Raising a lower bound with T1 and T2 operators, a few at a time: 5 electrons in 5 orbitals of the radical C[B]F

The radical CH₃BF (SMILES C[B]F). Bond lengths in Å: C–B 1.58; C–H6 1.09. We keep 5 electrons in 5 atom-centred combinations of ROHF/6-31G* orbitals of the doublet, and freeze the other 18. They are 1 = sp(C→B), 2 = sp(B→C), 3 = sp(C→H6), 4 = s(H6), 5 = sp(B).

Let a_p and b_p remove an up and a down electron from orbital p, and E_pq = a_p†a_q + b_p†b_q. Then H = Σ h_pq E_pq + ½ Σ (pq|rs) (E_pq E_rs − δ_qr E_ps) is defined by these rounded integrals, with h_pq = h_qp and (pq|rs) = (qp|rs) = (rs|pq). Any others are set to zero. That can drop small repulsion integrals, apart from their mean field, which we add to h. With that and the rounding, this H is only a model of the active space. Energies are in millihartree.
h11 = −2217, h22 = −1831, h33 = −2161, h44 = −1689, h55 = −1490, h12 = −440, h13 = −145, h14 = −59, h15 = 118, h23 = −55, h24 = −43, h25 = −95, h34 = −404, h35 = 60, h45 = 17
(11|11) = 791, (11|22) = 473, (11|33) = 635, (11|44) = 369, (11|55) = 292, (22|22) = 660, (22|33) = 368, (22|44) = 262, (22|55) = 443, (33|33) = 778, (33|44) = 488, (33|55) = 241, (44|44) = 809, (44|55) = 191, (55|55) = 548
(12|12) = 16, (13|13) = 63, (14|14) = 5, (15|15) = 7, (23|23) = 7, (25|25) = 31, (34|34) = 14
(11|12) = 7, (11|13) = 24, (11|14) = 19, (11|15) = −41, (11|23) = 7, (11|24) = −8, (11|25) = −12, (11|34) = −23, (11|35) = −6, (11|45) = −4, (22|12) = 37, (22|13) = 18, (22|14) = 11, (22|15) = −14, (22|23) = −14, (22|24) = −11, (22|25) = −11, (22|34) = −5, (22|35) = −3, (33|12) = −15, (33|13) = 30, (33|14) = 9, (33|15) = −31, (33|23) = 20, (33|24) = −5, (33|25) = −7, (33|35) = −6, (33|45) = −9, (44|12) = −3, (44|13) = 24, (44|14) = −12, (44|15) = −16, (44|23) = 16, (44|24) = −4, (44|25) = −6, (44|34) = 23, (44|35) = −4, (44|45) = −19, (55|12) = 3, (55|13) = 9, (55|14) = 8, (55|15) = 18, (55|23) = −12, (55|24) = −6, (55|25) = 12, (55|35) = 6, (55|45) = 8
(12|13) = 6, (12|15) = −4, (12|23) = −3, (13|14) = −6, (13|15) = −3, (13|25) = −6, (13|34) = 7, (13|35) = −4

E₀ is the lowest energy of this finite-basis H for 5 electrons with total spin 1/2. ⟨H⟩ is linear in the moments γ_pq = ⟨E_pq⟩ and Γ(pq|rs) = ⟨E_pq E_rs⟩ − δ_qr γ_ps, the spin-free one- and two-electron reduced density matrices (RDMs). As H is real, we can take the state to be real, with γ_pq = γ_qp and Γ(pq|rs) = Γ(rs|pq) = Γ(qp|sr). Minimizing ⟨H⟩ over all values of the moments that meet a chosen set of necessary conditions is a semidefinite program, and gives a lower bound (the variational 2-RDM method, or bootstrap).

Our operators are the excitations E_pq, the triplet excitations M_pq = √6 b_p†a_q, the singlet pairs S_pq = b_q a_p + b_p a_q, the triplet pairs T_pq = √6 a_q a_p, the hole pairs S† and T†, and c_p = √2 a_p and c†. The square roots only clear fractions. Averaging a state over all directions of its spin leaves γ and Γ unchanged, so we always do so, for trial states too. Then γ and Γ determine the averages of our operators' products, through ⟨a_p†a_q⟩ = γ_pq/2, ⟨a_p†b_r†b_s a_q⟩ = [2Γ(pq|rs) + Γ(ps|rq)]/6 and ⟨a_p†a_r†a_s a_q⟩ = [Γ(pq|rs) − Γ(ps|rq)]/6, and the same with a and b exchanged.

The N-representability conditions that we impose are:
- Sum rules, two for the number of electrons and one for the total spin: Σ γ_pp = 5, Σ_r Γ(pq|rr) = 4γ_pq and Σ Γ(pq|qp) = −4.
- The square O†O has ⟨O†O⟩ ≥ 0 for every real combination O of the operators in a chosen basis, so that their moment matrix ⟨A†B⟩ is positive semidefinite. It has a block for each type of operator, and the constant 1 counts as type E. Complete blocks give the P (S, T), Q (S†, T†) and G (E, M) conditions.

For a cubic operator O, the three-body terms cancel in the anticommutator {O†, O} = O†O + OO†, which we take as its square. So ⟨{O†, O}⟩ ≥ 0 is one more condition on the same moments (Erdahl). Cubic operators in the basis get blocks of their own, with entries ⟨{A†, B}⟩. The blocks Ec and Ma hold the products E_pq c_r (spin 1/2) and M_pq a_r (spin 3/2), and if complete they give the T2 condition. Sc and Ta hold S_pq c_r (spin 1/2) and T_pq a_r (spin 3/2), and give T1. Not all are independent, as S_pq c_r + S_qr c_p + S_rp c_q = 0. As in the T2′ condition, block Ec can also take linear operators L′ and L″, through ⟨(O + L′)†(O + L′) + (O + L″)(O + L″)†⟩ ≥ 0.

This H is small enough to diagonalize, so we do that first. To make a trial state, we take the main kets of the exact lowest state, and optimize and round their amplitudes. This trial state, which we don't normalize, gives an upper bound. In its kets, pq creates the singlet pair a_p†b_q† + a_q†b_p†, pp creates a_p†b_p†, and a lone p creates a_p†.
ψ = 500|11 34 5⟩ + 490|12 34 5⟩ + 458|12 33 5⟩ + 452|11 33 5⟩ + 391|11 44 5⟩ + 360|22 33 5⟩ + 348|22 34 5⟩ + 346|12 44 5⟩ + 233|22 44 5⟩ − 126|22 34 1⟩ + 114|11 34 2⟩ − 112|22 33 1⟩ + 96|11 33 2⟩ + 95|11 44 2⟩ − 94|22 44 1⟩ + 64|11 55 4⟩ − 64|33 55 1⟩ + 63|11 55 3⟩ − 58|34 55 1⟩ + 55|12 55 3⟩ + 50|12 55 4⟩ + 39|12 33 4⟩ − 39|33 55 2⟩ − 37|13 22 5⟩ − 36|44 55 1⟩ − 35|12 44 3⟩ + 35|22 33 4⟩ + 34|22 55 3⟩ + 33|11 33 4⟩ − 33|14 22 5⟩ − 32|11 35 2⟩ − 31|11 44 3⟩ − 31|34 55 2⟩ + 29|22 55 4⟩ − 28|11 45 2⟩ − 25|22 44 3⟩ − 18|13 44 5⟩ − 17|15 24 3⟩ − 17|25 33 1⟩ − 17|44 55 2⟩ − 16|15 22 3⟩ − 16|23 44 5⟩ − 16|33 44 5⟩ − 15|11 25 3⟩ − 15|15 22 4⟩ + 11|23 45 1⟩ − 11|25 44 1⟩ − 9|11 22 5⟩ − 9|11 25 4⟩ − 9|33 45 1⟩ + 7|11 55 2⟩ − 7|13 22 4⟩ − 7|15 44 3⟩ − 7|33 44 2⟩ − 6|11 35 4⟩ − 6|33 45 2⟩ − 5|13 44 2⟩ − 5|13 45 2⟩ − 5|22 55 1⟩ − 5|25 44 3⟩ + 4|13 55 2⟩ − 4|22 35 4⟩ − 3|11 22 3⟩ − 3|33 44 1⟩
Its energy is U ≈ −7151.464, and its correlation energy, counted from the determinant of its most occupied natural orbitals, is 26. The orbitals hold 1.16, 0.87, 1.10, 0.89 and 0.98 electrons. By the gap we mean U minus the lower bound, and by a gain or loss a rise or fall of the lower bound. We also use E₀ to judge our progress and decide when to stop.

We start with every linear and quadratic operator in the basis. The bound is then −7153.172.

At each step we look for single operators or small groups that would rule out the current minimizer, and shortlist them, mainly by cheap estimates that use ψ. We try each candidate by solving again, and keep the one that raises the bound most per operator. Those that we show or work through are picked afterwards: the winner, and a sample that favours large gains and violations. Choices are made before rounding, and ties or very near ties are broken arbitrarily. Gains, losses and computed bounds follow from the rounded gaps, so a very small gain or loss shows as zero. Moments, matrix entries, weights and other diagnostics are each rounded from unrounded values, so they can disagree in the last digits, or show as zero when small. Numbers are computed in floating point unless they are called proved. Proved bounds are rounded outwards, and the windows between them come from the printed numbers, as do percentages. By the minimizer we mean the optimal moments, taken near their analytic centre if they aren't unique.

The dual solution is a certificate: it writes ⟨H⟩ as the bound plus nonnegative terms, such as weighted squares. A term's slack is its value in ψ, so the slacks add up to the gap and show where the bound, or ψ, falls short. In a tight certificate, an operator's square can therefore have a large weight only if the operator nearly annihilates ψ. A certificate's split into squares isn't unique, so squares that we quote in different places can come from different splits.

Step 1. The gap is 1.708. We try 13 candidates, and show 4.
Slack in each block or other part of the certificate, leaving out any that rounds to zero: E 0.85, M 0.47, S 0.15, S† 0.12, T 0.09, T† 0.03.
Terms with most slack, taking at most one from each block: the square of E44 + 0.89 E33 − 0.42 E31 − 1.81 + … with weight 235 has 0.40; the square of M44 − 0.92 M11 + 0.75 M33 − 0.49 M21 + … with weight 36 has 0.24; the square of T12 + 0.59 T34 − 0.36 T15 + 0.14 T25 + … with weight 56 has 0.09.
The off-diagonal moments that lower the minimizer's energy most, relative to ψ, are γ35 = −0.112 (−0.103 in ψ; coefficient 120 in ⟨H⟩, counting every term with this moment), γ25 = 0.1831 (0.1806 in ψ; coefficient −190 in ⟨H⟩) and Γ(15|33) = −0.051 (−0.057 in ψ; coefficient −62 in ⟨H⟩).
Gains from some candidates: S15c2, S25c1 and S55c2 → 0.000; T12a4 and T12a5 → 0.064; T12a5 and T13a5 → 0.059; T12a5 and T24a5 → 0.043.
A larger group can help where its members can't. So when progress is slow, we may also add many of a block's operators at once, and repeatedly drop those that the certificate needs least. Of the groups along the way that are small enough for one step (never over 14) and keep over 15% of the gain that the pruning starts with, we take the one that gains most per operator. Blocks that are hardly violated or lack fewer than four operators are left out. A dash means that the operators added gain too little to be worth pruning, or that pruning left no such group. In block Ec the pruning starts from only 64 of the missing operators.
block | lowest eigenvalue if complete | missing operators | gain from all | group left by pruning | its gain | per operator
Ec | −0.028 | 135 | 1.647 | – | – | –
Ma | −0.012 | 50 | 1.234 | M11a2, M11a5, M13a4, M13a5, M21a5, M22a3, M23a4, M32a3, M41a3, M42a3, M43a4, M43a5, M52a5, M53a4 | 0.394 | 0.028
Sc | −0.032 | 50 | 1.432 | – | – | –
Ta | −0.0085 | 10 | 0.402 | T12a4, T12a5, T13a4, T13a5, T23a4, T23a5, T34a5 | 0.336 | 0.048
We keep T12a4, T12a5, T13a4, T13a5, T23a4, T23a5 and T34a5.

In tables, O combines the new operators, and perhaps some already in the basis, so that its square has a negative average at the minimizer.

Steps 2 and 3, showing only what we keep:
step | gap | add | O | ⟨{O†, O}⟩ | in ψ | gain
2 | 1.372 | T14a5 | T23a4 − 0.2 T12a4 − 0.13 T14a5 | −0.00086 | 0.00040 | 0.021
3 | 1.351 | T24a5 | T12a5 − 0.2 T23a4 − 0.07 T24a5 | −0.00036 | 0.0017 | 0.026

Step 4. The gap is 1.325. We try 10 candidates, and show 1.
Gains from some candidates: T12a3 → 0.019.
We again add many operators at once and prune them. In block Ec the pruning starts from only 64 of the missing operators.
block | lowest eigenvalue if complete | missing operators | gain from all | group left by pruning | its gain | per operator
Ec | −0.010 | 135 | 1.264 | – | – | –
Ma | −0.0067 | 50 | 0.934 | M11a2, M11a5, M13a4, M13a5, M21a5, M22a3, M23a5, M32a3, M33a4, M41a3, M42a3, M43a4, M43a5, M52a5 | 0.330 | 0.024
Sc | −0.012 | 50 | 1.055 | – | – | –
We keep M11a2, M11a5, M13a4, M13a5, M21a5, M22a3, M23a5, M32a3, M33a4, M41a3, M42a3, M43a4, M43a5 and M52a5.

If a square averages to −v at the minimizer, forcing it up to zero should raise the bound by about kv²/2, where k is its stiffness. A new operator often gains more than that, since it allows other squares too. One extra solve gives the stiffness of every square: 1/k = gᵀ(∇²Φ)⁻¹g, where g is the gradient of that average with respect to the independent moments, and Φ = −μ Σ log det is the interior-point solver's barrier, summed over the blocks and scalar inequalities, at the central path's point with μ = gap/200.

Step 5. The gap is 0.995. We try 41 candidates, and show 8.
The minimizer has Γ(35|53) = −0.521 (−0.527 in ψ; coefficient 0 in ⟨H⟩) and γ15 = −0.0577 (−0.0568 in ψ; coefficient 236 in ⟨H⟩). For A = T13a4, B = T34a5, C = T12a3 and D = T13a5,
⟨{A†, A}⟩ = 6 − 3γ11 − 3γ33 − 3γ44 + Γ(11|33) + Γ(11|44) − Γ(13|31) − Γ(14|41) + Γ(33|44) − Γ(34|43) = 0.01385
⟨{A†, B}⟩ = −3γ15 − Γ(13|35) − Γ(14|45) + Γ(15|33) + Γ(15|44) = −0.00232, ⟨{B†, B}⟩ = 6 − 3γ33 − 3γ44 − 3γ55 + Γ(33|44) + Γ(33|55) − Γ(34|43) − Γ(35|53) + Γ(44|55) − Γ(45|54) = 0.00159
⟨{A†, C}⟩ = 3γ24 − Γ(11|24) + Γ(12|41) + Γ(23|34) − Γ(24|33) = −0.00888, ⟨{B†, C}⟩ = Γ(14|25) − Γ(15|24) = −0.00428, ⟨{C†, C}⟩ = 6 − 3γ11 − 3γ22 − 3γ33 + Γ(11|22) + Γ(11|33) − Γ(12|21) − Γ(13|31) + Γ(22|33) − Γ(23|32) = 0.0592
⟨{A†, D}⟩ = −3γ45 + Γ(11|45) − Γ(14|51) + Γ(33|45) − Γ(34|53) = 0.13748, ⟨{B†, D}⟩ = 3γ14 + Γ(13|34) − Γ(14|33) − Γ(14|55) + Γ(15|54) = −0.02009, ⟨{C†, D}⟩ = 3γ25 − Γ(11|25) + Γ(12|51) + Γ(23|35) − Γ(25|33) = −0.1603, ⟨{D†, D}⟩ = 6 − 3γ11 − 3γ33 − 3γ55 + Γ(11|33) + Γ(11|55) − Γ(13|31) − Γ(15|51) + Γ(33|55) − Γ(35|53) = 1.485
So O = A − 0.9B − 0.3C − 0.14D has ⟨{O†, O}⟩ = −0.00026, against 0.0015 in ψ.
Adding T12a3 would give the enlarged matrix the lowest eigenvalue −0.00087, whose eigenvector's square has stiffness 10000, which suggests a gain of 0.004. It gains 0.011.
Other candidates:
add | lowest eigenvector of the enlarged matrix | eigenvalue −v | eigenvector's square in ψ | k | kv²/2 | gain
M21a3 | 0.9 M11a2 − 0.4 M13a4 + 0.2 M21a5 + 0.03 M21a3 + … | −0.00070 | 0.00070 | 180000 | 0.044 | 0.062
M21a3, M23a4 | 0.7 M23a4 − 0.5 M43a4 − 0.4 M13a4 + 0.2 M11a2 + … | −0.0016 | 0.00090 | 19000 | 0.024 | 0.087
M22a4 | 0.9 M11a2 − 0.4 M13a4 + 0.2 M21a5 + 0.022 M22a4 + … | −0.00057 | 0.00076 | 180000 | 0.029 | 0.046
M23a4 | 0.7 M43a4 − 0.5 M23a4 + 0.4 M11a2 + 0.3 M13a4 + … | −0.0010 | 0.00076 | 31000 | 0.016 | 0.028
M31a3 | 0.7 M11a2 + 0.6 M43a4 − 0.3 M13a4 − 0.1 M31a3 + … | −0.00054 | 0.0011 | 98000 | 0.014 | 0.031
M42a4 | 0.7 M11a2 + 0.5 M43a4 − 0.4 M13a4 + 0.1 M42a4 + … | −0.00040 | 0.0011 | 180000 | 0.014 | 0.027
M44a5 | 0.7 M13a4 − 0.4 M11a2 + 0.4 M33a4 + 0.06 M44a5 + … | −0.00060 | 0.0015 | 27000 | 0.005 | 0.013
We keep M21a3, which takes two electrons from sp(C→B) and sp(C→H6) and puts one into sp(B→C).

Step 6. The gap is 0.933. We try 41 candidates.
Terms with most slack: the square of E44 + 0.71 E33 − 0.36 E31 − 1.58 + … with weight 179 has 0.19; the square of M11a2 − 0.82 M13a4 + 0.21 M21a5 + 0.18 M33a4 + … with weight 83 has 0.11.
As a check, we then solve for each operator not yet in block Ma, with these gains: M11a3 → 0.015; M11a4 → 0.040; M12a3 → 0.033; M12a4 → 0.017; M12a5 → 0.024; M14a5 → 0.002; M21a2 → 0.007; M21a4 → 0.011; M22a4 → 0.013; M22a5 → 0.006; M23a4 → 0.025; M24a5 → 0.010; M31a2 → 0.003; M31a3 → 0.024; M31a4 → 0.046; M31a5 → 0.017; M32a4 → 0.020; M32a5 → 0.000; M33a5 → 0.005; M34a5 → 0.012; M41a2 → 0.012; M41a4 → 0.004; M41a5 → 0.000; M42a4 → 0.031; M42a5 → 0.014; M44a5 → 0.003; M51a2 → 0.011; M51a3 → 0.007; M51a4 → 0.021; M51a5 → 0.015; M52a3 → 0.017; M52a4 → 0.007; M53a4 → 0.033; M53a5 → 0.025; M54a5 → 0.006.
And for each not yet in block Ta: T12a3 → 0.014.
The best of these is also the best of our candidates. We keep M31a4, which takes two electrons from sp(C→B) and s(H6) and puts one into sp(C→H6).

Step 7. The gap is 0.887. We try 40 candidates, and show 7.
Gains from some candidates: M11a4 → 0.030; M12a3 → 0.024; M23a4 → 0.014; M23a4 and M34a5 → 0.039; M33a5 → 0.007; M34a5, M44a5 and M53a5 → 0.070; T12a3 → 0.012.
We again add many operators at once and prune them. In block Ec the pruning starts from only 64 of the missing operators.
block | lowest eigenvalue if complete | missing operators | gain from all | group left by pruning | its gain | per operator
Ec | −0.010 | 135 | 0.826 | – | – | –
Ma | −0.0086 | 34 | 0.496 | M11a4, M33a5 | 0.075 | 0.038
Sc | −0.014 | 50 | 0.617 | – | – | –
We keep M11a4 and M33a5.

Step 8. The gap is 0.812. We try 37 candidates, and show 6.
Gains from some candidates: M23a4 → 0.019; M23a4, M34a5 and M53a4 → 0.070; M23a4, M34a5 and M53a5 → 0.084; M34a5, M53a4 and M53a5 → 0.074; M34a5 and M53a5 → 0.060; T12a3 → 0.007.
We again add many operators at once and prune them. In block Ec the pruning starts from only 64 of the missing operators.
block | lowest eigenvalue if complete | missing operators | gain from all | group left by pruning | its gain | per operator
Ec | −0.0079 | 135 | 0.751 | – | – | –
Ma | −0.0080 | 32 | 0.421 | M21a2, M23a4, M51a5 | 0.079 | 0.026
Sc | −0.013 | 50 | 0.543 | S11c2, S11c3, S11c5, S13c4, S14c3, S15c2, S22c1, S23c1, S25c1, S33c5, S44c1, S44c2, S44c3, S55c3 | 0.097 | 0.0069
We keep M34a5 and M53a5.

Step 9. The gap is 0.752. We try 36 candidates, and show 7.
The minimizer has Γ(11|35) = −0.128 (−0.122 in ψ; coefficient −12 in ⟨H⟩) and Γ(13|51) = 0.067 (0.063 in ψ; coefficient −6 in ⟨H⟩). For A = T12a5, B = T12a3, C = T12a4 and D = T14a5,
⟨{A†, A}⟩ = 6 − 3γ11 − 3γ22 − 3γ55 + Γ(11|22) + Γ(11|55) − Γ(12|21) − Γ(15|51) + Γ(22|55) − Γ(25|52) = 0.00572
⟨{A†, B}⟩ = −3γ35 + Γ(11|35) − Γ(13|51) + Γ(22|35) − Γ(23|52) = −0.01244, ⟨{B†, B}⟩ = 6 − 3γ11 − 3γ22 − 3γ33 + Γ(11|22) + Γ(11|33) − Γ(12|21) − Γ(13|31) + Γ(22|33) − Γ(23|32) = 0.05795
⟨{A†, C}⟩ = −3γ45 + Γ(11|45) − Γ(14|51) + Γ(22|45) − Γ(24|52) = −0.01658, ⟨{B†, C}⟩ = −3γ34 + Γ(11|34) − Γ(13|41) + Γ(22|34) − Γ(23|42) = 0.0382, ⟨{C†, C}⟩ = 6 − 3γ11 − 3γ22 − 3γ44 + Γ(11|22) + Γ(11|44) − Γ(12|21) − Γ(14|41) + Γ(22|44) − Γ(24|42) = 0.055
⟨{A†, D}⟩ = −3γ24 + Γ(11|24) − Γ(12|41) + Γ(24|55) − Γ(25|54) = 0.02335, ⟨{B†, D}⟩ = Γ(24|35) − Γ(25|34) = −0.2590, ⟨{C†, D}⟩ = 3γ25 − Γ(11|25) + Γ(12|51) + Γ(24|45) − Γ(25|44) = −0.0989, ⟨{D†, D}⟩ = 6 − 3γ11 − 3γ44 − 3γ55 + Γ(11|44) + Γ(11|55) − Γ(14|41) − Γ(15|51) + Γ(44|55) − Γ(45|54) = 1.503
So O = A + 0.45B + 0.1C + 0.07D has ⟨{O†, O}⟩ = −0.00014, against 0.0015 in ψ.
Adding T12a3 would give eigenvalue −0.00046 and stiffness 8400, so we expect 0.001. It gains 0.002.
Other candidates:
add | eigenvector | −v | in ψ | k | kv²/2 | gain
M14a5 | 0.8 M33a4 + 0.4 M13a4 − 0.3 M11a2 + 0.024 M14a5 + … | −0.00010 | 0.00087 | 180000 | 0.001 | 0.004
M23a4 | 0.7 M23a4 − 0.5 M43a4 − 0.4 M13a4 + 0.2 M43a5 + … | −0.0019 | 0.00090 | 10000 | 0.018 | 0.024
M31a3 | 0.6 M33a4 + 0.5 M11a2 + 0.5 M43a4 − 0.09 M31a3 + … | −0.00028 | 0.00066 | 80000 | 0.003 | 0.007
M31a5 | 0.9 M33a4 + 0.2 M31a4 − 0.2 M32a3 − 0.015 M31a5 + … | −0.000094 | 0.00087 | 130000 | 0.001 | 0.002
M51a3 | 0.7 M43a4 + 0.6 M13a4 + 0.3 M33a4 + 0.013 M51a3 + … | −0.00012 | 0.00090 | 84000 | 0.001 | 0.003
M53a4 | 0.8 M43a4 − 0.5 M53a4 − 0.3 M43a5 − 0.2 M34a5 + … | −0.0015 | 0.0016 | 8600 | 0.010 | 0.014
We keep M23a4, which takes two electrons from sp(C→H6) and s(H6) and puts one into sp(B→C). The new certificate has M23a4 in the square of M43a4 + 0.76 M13a4 − 0.59 M33a4 − 0.52 M23a4 + …, with weight 16, and its cross terms with M23a4 supply −50 of the coefficient −86 of γ24 in ⟨H⟩.

Step 10. The gap is 0.728. We try 36 candidates, and show 5.
Gains from some candidates: M11a3 → 0.004; M24a5 → 0.009; M51a5 → 0.015; M53a4 → 0.011; T12a3 → 0.002.
We again add many operators at once and prune them. In block Ec the pruning starts from only 64 of the missing operators.
block | lowest eigenvalue if complete | missing operators | gain from all | group left by pruning | its gain | per operator
Ec | −0.0069 | 135 | 0.667 | – | – | –
Ma | −0.0050 | 29 | 0.337 | M21a2, M51a5 | 0.051 | 0.026
Sc | −0.012 | 50 | 0.459 | S11c2, S11c3, S11c5, S13c4, S14c3, S15c2, S22c1, S25c1, S33c5, S35c4, S44c1, S44c2, S44c3, S55c3 | 0.073 | 0.0052
We keep M21a2 and M51a5.

Step 11. The gap is 0.677. We try 37 candidates, and show 5.
Slack by part: E 0.26, M 0.05, S 0.07, S† 0.07, T 0.01, Ma 0.13, Ta 0.09.
Terms with most slack: the square of E44 + 0.41 E33 − 0.3 E22 − 0.88 + … with weight 159 has 0.11; the square of M11a2 − 0.89 M13a4 + 0.24 M32a3 + 0.23 M21a5 + … with weight 87 has 0.09; the square of T12a5 + 0.91 T34a5 + 0.15 T23a4 − 0.03 T13a4 + … with weight 97 has 0.07.
Gains from some candidates: M11a3 → 0.007; M21a4, M31a3, M51a4 and M53a4 → 0.058; M41a4 → 0.002; M53a4 → 0.013; T12a3 → 0.001.
We again add many operators at once and prune them. In block Ec the pruning starts from only 64 of the missing operators.
block | lowest eigenvalue if complete | missing operators | gain from all | group left by pruning | its gain | per operator
Ec | −0.0068 | 135 | 0.616 | – | – | –
Ma | −0.0051 | 27 | 0.286 | M21a4, M22a4, M24a5, M31a2, M31a5, M32a4, M41a4, M44a5, M51a4, M53a4 | 0.158 | 0.016
Sc | −0.012 | 50 | 0.417 | – | – | –
We keep M21a4, M22a4, M24a5, M31a2, M31a5, M32a4, M41a4, M44a5, M51a4 and M53a4.

Step 12. The gap is 0.519. We try 26 candidates, and show 7.
add | eigenvector | −v | in ψ | k | kv²/2 | gain
M11a3 | 0.4 M31a4 − 0.4 M43a4 − 0.3 M33a4 + 0.2 M11a3 + … | −0.00089 | 0.00084 | 16000 | 0.006 | 0.010
M14a5 | 0.6 M23a4 − 0.5 M13a4 − 0.3 M33a4 − 0.05 M14a5 + … | −0.00028 | 0.00069 | 150000 | 0.006 | 0.012
M31a3 | 0.6 M41a4 + 0.4 M31a3 + 0.3 M31a2 − 0.3 M42a3 + … | −0.00026 | 0.00055 | 51000 | 0.002 | 0.003
M41a2 | 0.5 M11a2 − 0.4 M42a3 + 0.4 M31a2 + 0.3 M41a2 + … | −0.00039 | 0.00062 | 56000 | 0.004 | 0.012
M41a5 | 0.6 M31a2 + 0.5 M43a4 − 0.3 M33a4 + 0.1 M41a5 + … | −0.00030 | 0.0010 | 46000 | 0.002 | 0.006
M52a4 | 0.4 M33a4 − 0.4 M23a4 − 0.4 M11a4 + 0.06 M52a4 + … | −0.00089 | 0.00054 | 22000 | 0.009 | 0.014
T12a3 | 0.7 T13a4 + 0.6 T12a4 − 0.3 T12a5 − 0.2 T12a3 + … | −0.000078 | 0.00030 | 58000 | <0.001 | 0.000
We keep M52a4, which takes two electrons from sp(B→C) and s(H6) and puts one into sp(B).

Step 13. The gap is 0.505. We try 21 candidates, and show 6.
Terms with most slack: the square of E11 − 0.49 E12 + 0.34 E21 − 1.15 + … with weight 334 has 0.08; the square of M11a2 − 0.94 M13a4 − 0.32 M21a2 + 0.28 M23a4 + … with weight 61 has 0.05.
add | eigenvector | −v | in ψ | k | kv²/2 | gain
M12a5 | 0.5 M11a2 − 0.4 M31a4 + 0.3 M42a3 − 0.3 M12a5 + … | −0.00091 | 0.0015 | 14000 | 0.006 | 0.011
M12a5, M41a2, M41a5 | 0.6 M31a2 − 0.3 M11a2 − 0.3 M41a2 + 0.3 M12a5 + … | −0.0018 | 0.0022 | 3700 | 0.006 | 0.031
M14a5 | 0.6 M23a4 − 0.5 M13a4 − 0.4 M33a4 − 0.05 M14a5 + … | −0.00035 | 0.00063 | 120000 | 0.007 | 0.016
M41a5 | 0.7 M31a2 + 0.4 M11a2 + 0.3 M43a4 + 0.09 M41a5 + … | −0.00037 | 0.00092 | 44000 | 0.003 | 0.008
M54a5 | 0.6 M23a4 − 0.3 M13a4 − 0.3 M44a5 + 0.04 M54a5 + … | −0.00054 | 0.00087 | 16000 | 0.002 | 0.009
T12a3 | 0.7 T12a5 + 0.6 T34a5 − 0.3 T13a4 + 0.1 T12a3 + … | −0.000036 | 0.00043 | 74000 | <0.001 | 0.000
We keep M14a5, which takes two electrons from s(H6) and sp(B) and puts one into sp(C→B).

Step 14. The gap is 0.489. We try 22 candidates, and show 10.
The minimizer has Γ(11|35) = −0.1256 (−0.1223 in ψ; coefficient −12 in ⟨H⟩) and Γ(22|35) = −0.0928 (−0.0904 in ψ; coefficient −6 in ⟨H⟩). For A = T12a5, B = T34a5, C = T12a3 and D = T24a5,
⟨{A†, A}⟩ = 6 − 3γ11 − 3γ22 − 3γ55 + Γ(11|22) + Γ(11|55) − Γ(12|21) − Γ(15|51) + Γ(22|55) − Γ(25|52) = 0.005946
⟨{A†, B}⟩ = Γ(13|24) − Γ(14|23) = −0.001944, ⟨{B†, B}⟩ = 6 − 3γ33 − 3γ44 − 3γ55 + Γ(33|44) + Γ(33|55) − Γ(34|43) − Γ(35|53) + Γ(44|55) − Γ(45|54) = 0.00202
⟨{A†, C}⟩ = −3γ35 + Γ(11|35) − Γ(13|51) + Γ(22|35) − Γ(23|52) = −0.01287, ⟨{B†, C}⟩ = Γ(14|25) − Γ(15|24) = −0.00165, ⟨{C†, C}⟩ = 6 − 3γ11 − 3γ22 − 3γ33 + Γ(11|22) + Γ(11|33) − Γ(12|21) − Γ(13|31) + Γ(22|33) − Γ(23|32) = 0.0574
⟨{A†, D}⟩ = 3γ14 + Γ(12|24) − Γ(14|22) − Γ(14|55) + Γ(15|54) = 0.0736, ⟨{B†, D}⟩ = −3γ23 + Γ(23|44) + Γ(23|55) − Γ(24|43) − Γ(25|53) = −0.0276, ⟨{C†, D}⟩ = −Γ(14|35) + Γ(15|34) = −0.0819, ⟨{D†, D}⟩ = 6 − 3γ22 − 3γ44 − 3γ55 + Γ(22|44) + Γ(22|55) − Γ(24|42) − Γ(25|52) + Γ(44|55) − Γ(45|54) = 1.45
So O = A + 0.8B + 0.2C − 0.024D has ⟨{O†, O}⟩ = −0.00010, against 0.00072 in ψ.
Adding T12a3 would give eigenvalue −0.00010 and stiffness 36000, so we expect less than 0.001. It gains 0.001.
Other candidates:
add | eigenvector | −v | in ψ | k | kv²/2 | gain
M11a3 | 0.4 M11a2 + 0.4 M31a4 − 0.3 M23a4 + 0.3 M11a3 + … | −0.00036 | 0.00079 | 29000 | 0.002 | 0.005
M12a3 | 0.6 M11a2 + 0.4 M53a4 − 0.3 M12a3 − 0.3 M43a4 + … | −0.00043 | 0.00069 | 17000 | 0.002 | 0.005
M12a4 | 0.5 M33a4 − 0.4 M13a4 − 0.3 M53a4 + 0.2 M12a4 + … | −0.00025 | 0.00074 | 35000 | 0.001 | 0.003
M12a4, M12a5 | 0.4 M33a4 + 0.4 M11a2 + 0.3 M21a4 − 0.3 M43a5 + … | −0.00092 | 0.0014 | 11000 | 0.005 | 0.013
M12a4, M12a5, M51a2 | 0.3 M33a4 + 0.3 M21a4 − 0.3 M53a4 − 0.3 M12a5 + … | −0.0013 | 0.0016 | 7700 | 0.007 | 0.023
M12a5 | 0.5 M11a2 − 0.4 M31a4 + 0.3 M33a4 − 0.2 M12a5 + … | −0.00060 | 0.0011 | 19000 | 0.003 | 0.009
M31a3 | 0.5 M41a4 + 0.3 M31a3 + 0.3 M11a2 + 0.3 M53a4 + … | −0.00047 | 0.00063 | 41000 | 0.005 | 0.006
M32a5 | 0.6 M31a2 − 0.4 M42a3 − 0.3 M21a2 − 0.07 M32a5 + … | −0.00040 | 0.0011 | 86000 | 0.007 | 0.014
M41a5 | 0.8 M31a2 − 0.3 M42a3 − 0.3 M21a2 + 0.1 M41a5 + … | −0.00057 | 0.0011 | 26000 | 0.004 | 0.010
We keep M32a5, which takes two electrons from sp(B→C) and sp(B) and puts one into sp(C→H6). To see why M31a2 and M32a5 go together, note that M31a2|11 34 2⟩ = M32a5|12 34 5⟩. These kets have amplitudes 114 and 490 in ψ, so they cancel in M31a2 − 0.23 M32a5. Its square averages to 0.023 in ψ, against 0.061 for M31a2 alone.

Step 15. The gap is 0.475. We try 20 candidates, and show 10.
The minimizer has Γ(11|35) = −0.1253 (−0.1223 in ψ; coefficient −12 in ⟨H⟩) and Γ(22|35) = −0.0928 (−0.0904 in ψ; coefficient −6 in ⟨H⟩). For A = T12a5, B = T34a5, C = T12a3 and D = T24a5,
⟨{A†, A}⟩ = 6 − 3γ11 − 3γ22 − 3γ55 + Γ(11|22) + Γ(11|55) − Γ(12|21) − Γ(15|51) + Γ(22|55) − Γ(25|52) = 0.00590
⟨{A†, B}⟩ = Γ(13|24) − Γ(14|23) = −0.001914, ⟨{B†, B}⟩ = 6 − 3γ33 − 3γ44 − 3γ55 + Γ(33|44) + Γ(33|55) − Γ(34|43) − Γ(35|53) + Γ(44|55) − Γ(45|54) = 0.00197
⟨{A†, C}⟩ = −3γ35 + Γ(11|35) − Γ(13|51) + Γ(22|35) − Γ(23|52) = −0.01294, ⟨{B†, C}⟩ = Γ(14|25) − Γ(15|24) = −0.00186, ⟨{C†, C}⟩ = 6 − 3γ11 − 3γ22 − 3γ33 + Γ(11|22) + Γ(11|33) − Γ(12|21) − Γ(13|31) + Γ(22|33) − Γ(23|32) = 0.0574
⟨{A†, D}⟩ = 3γ14 + Γ(12|24) − Γ(14|22) − Γ(14|55) + Γ(15|54) = 0.0732, ⟨{B†, D}⟩ = −3γ23 + Γ(23|44) + Γ(23|55) − Γ(24|43) − Γ(25|53) = −0.0278, ⟨{C†, D}⟩ = −Γ(14|35) + Γ(15|34) = −0.082, ⟨{D†, D}⟩ = 6 − 3γ22 − 3γ44 − 3γ55 + Γ(22|44) + Γ(22|55) − Γ(24|42) − Γ(25|52) + Γ(44|55) − Γ(45|54) = 1.44
So O = A + 0.8B + 0.2C − 0.02D has ⟨{O†, O}⟩ = −0.00018, against 0.00065 in ψ.
Adding T12a3 would give eigenvalue −0.00018 and stiffness 25000, so we expect less than 0.001. It gains 0.001.
Other candidates:
add | eigenvector | −v | in ψ | k | kv²/2 | gain
M11a3 | 0.5 M11a2 − 0.3 M33a4 − 0.3 M13a4 + 0.2 M11a3 + … | −0.00028 | 0.00081 | 35000 | 0.001 | 0.004
M12a4 | 0.6 M13a4 − 0.5 M33a4 − 0.3 M21a4 − 0.2 M12a4 + … | −0.00018 | 0.00061 | 43000 | 0.001 | 0.002
M12a4, M12a5 | 0.4 M11a2 − 0.4 M31a2 + 0.4 M21a4 − 0.3 M12a5 + … | −0.0013 | 0.0018 | 6900 | 0.006 | 0.013
M12a4, M12a5, M51a2 | 0.4 M31a2 − 0.3 M21a4 + 0.3 M12a5 + 0.3 M21a5 + … | −0.0015 | 0.0019 | 5600 | 0.006 | 0.021
M12a5 | 0.5 M11a2 − 0.5 M31a2 − 0.3 M31a4 − 0.3 M12a5 + … | −0.00080 | 0.0016 | 12000 | 0.004 | 0.011
M31a3 | 0.5 M41a4 + 0.4 M31a2 + 0.3 M53a4 + 0.3 M31a3 + … | −0.00041 | 0.00068 | 52000 | 0.004 | 0.005
M41a5 | 0.7 M31a2 − 0.3 M42a3 + 0.3 M11a2 + 0.07 M41a5 + … | −0.00021 | 0.00089 | 65000 | 0.001 | 0.005
M42a4 | 0.4 M43a4 + 0.4 M32a3 + 0.4 M11a2 + 0.3 M42a4 + … | −0.00023 | 0.00079 | 59000 | 0.002 | 0.004
M51a2 | 0.6 M11a2 + 0.5 M53a4 + 0.3 M51a2 − 0.2 M31a4 + … | −0.00042 | 0.00077 | 45000 | 0.004 | 0.009
We keep M12a5, which takes two electrons from sp(B→C) and sp(B) and puts one into sp(C→B).

Step 16. The gap is 0.464. We try 18 candidates, and show 5.
Slack by part: E 0.186, M 0.022, S 0.019, S† 0.025, T† 0.005, Ma 0.153, Ta 0.054.
Gains from some candidates: M12a3 → 0.003; M12a4 and M51a2 → 0.010; M41a2 → 0.008; M51a2 → 0.005; T12a3 → 0.000.
We again add many operators at once and prune them. In block Ec the pruning starts from only 64 of the missing operators.
block | lowest eigenvalue if complete | missing operators | gain from all | group left by pruning | its gain | per operator
Ec | −0.0029 | 135 | 0.403 | – | – | –
Ma | −0.0014 | 13 | 0.073 | M12a3, M22a5, M31a3, M42a4, M54a5 | 0.040 | 0.0080
Sc | −0.0036 | 50 | 0.224 | – | – | –
We keep M12a3, M22a5, M31a3, M42a4 and M54a5.

At steps 2, 12 and 15 we also tried adding many operators at once and pruning them, but got no better small group. With 51 operators added, the bound is −7151.888 and the gap is 0.424. We stop here to keep the program small.

To judge what completing one block would gain, we can add up kv²/2 over the negative eigenvectors that it would have at the last minimizer:
block | lowest eigenvalue | Σ kv²/2 | gain
Ec | −0.0025 | 0.43 | 0.363
Ma | −0.00067 | 0.011 | 0.033
Sc | −0.0031 | 0.079 | 0.193
Ta | −0.0000026 | <0.001 | 0.000
Completing every cubic block would leave a gap of 0.059.

To see which of the first 15 choices still matter, we take each out of the final basis in turn:
operators | gain when added | loss if removed now
T12a4, T12a5, T13a4, T13a5, T23a4, T23a5, T34a5 | 0.336 | 0.132
T14a5 | 0.021 | 0.001
T24a5 | 0.026 | 0.006
M11a2, M11a5, M13a4, M13a5, M21a5, M22a3, M23a5, M32a3, M33a4, M41a3, M42a3, M43a4, M43a5, M52a5 | 0.330 | 0.646
M21a3 | 0.062 | 0.031
M31a4 | 0.046 | 0.007
M11a4, M33a5 | 0.075 | 0.064
M34a5, M53a5 | 0.060 | 0.063
M23a4 | 0.024 | 0.072
M21a2, M51a5 | 0.051 | 0.048
M21a4, M22a4, M24a5, M31a2, M31a5, M32a4, M41a4, M44a5, M51a4, M53a4 | 0.158 | 0.175
M52a4 | 0.014 | 0.015
M14a5 | 0.016 | 0.008
M32a5 | 0.014 | 0.018
M12a5 | 0.011 | 0.008

The sum-of-squares certificate for the conditions that we chose, rounded to rational numbers and verified in exact arithmetic, proves E₀ ≥ −7151.888. These are some of its main squares:
weight | operator | slack
624 | E11 + 0.59 E33 + 0.41 E44 − 2.23 + … | 0.059
79 | M11a2 − 0.57 M13a4 + 0.31 M32a3 − 0.21 M21a2 + … | 0.038
77 | M23a4 − 0.23 M13a4 − 0.19 M21a2 + 0.19 M11a4 + … | 0.037
48 | M13a4 + 0.34 M43a4 − 0.18 M33a4 + 0.17 M41a4 + … | 0.016
17 | M33a4 − 0.52 M42a3 − 0.48 M11a4 − 0.34 M22a4 + … | 0.015
15 | M31a2 + 0.81 M41a4 − 0.54 M42a3 + 0.47 M31a3 + … | 0.025
The sum E33 + E44 counts the electrons in sp(C→H6) and s(H6) together, and that number fluctuates much less than its parts: its variance is 0.013 in ψ, against 0.41 for E33 alone.
Note that (M11a4)†|12 34 5⟩ = −(M22a4)†|12 34 5⟩ and (M11a4)†|15 24 3⟩ = −(M22a4)†|12 34 5⟩. In ψ, |12 34 5⟩ and |15 24 3⟩ have amplitudes 490 and −17, so they cancel in the adjoint of M11a4 + 0.97 M22a4. Its square averages to 0.11 in ψ, against 1.6 for M11a4 alone.
Note that M41a4|11 34 5⟩ = −M31a3|11 34 5⟩. So this ket of ψ is annihilated by M41a4 + M31a3. Its square averages to 0.036 in ψ, against 1.7 for M41a4 alone.

With the trial state, we have proved −7151.888 ≤ E₀ ≤ −7151.463, a window of 0.425, or 1.6% of ψ's correlation energy. Our earlier diagonalization gave E₀ ≈ −7151.502, so the lower bound is off by 0.386 and the upper by 0.039.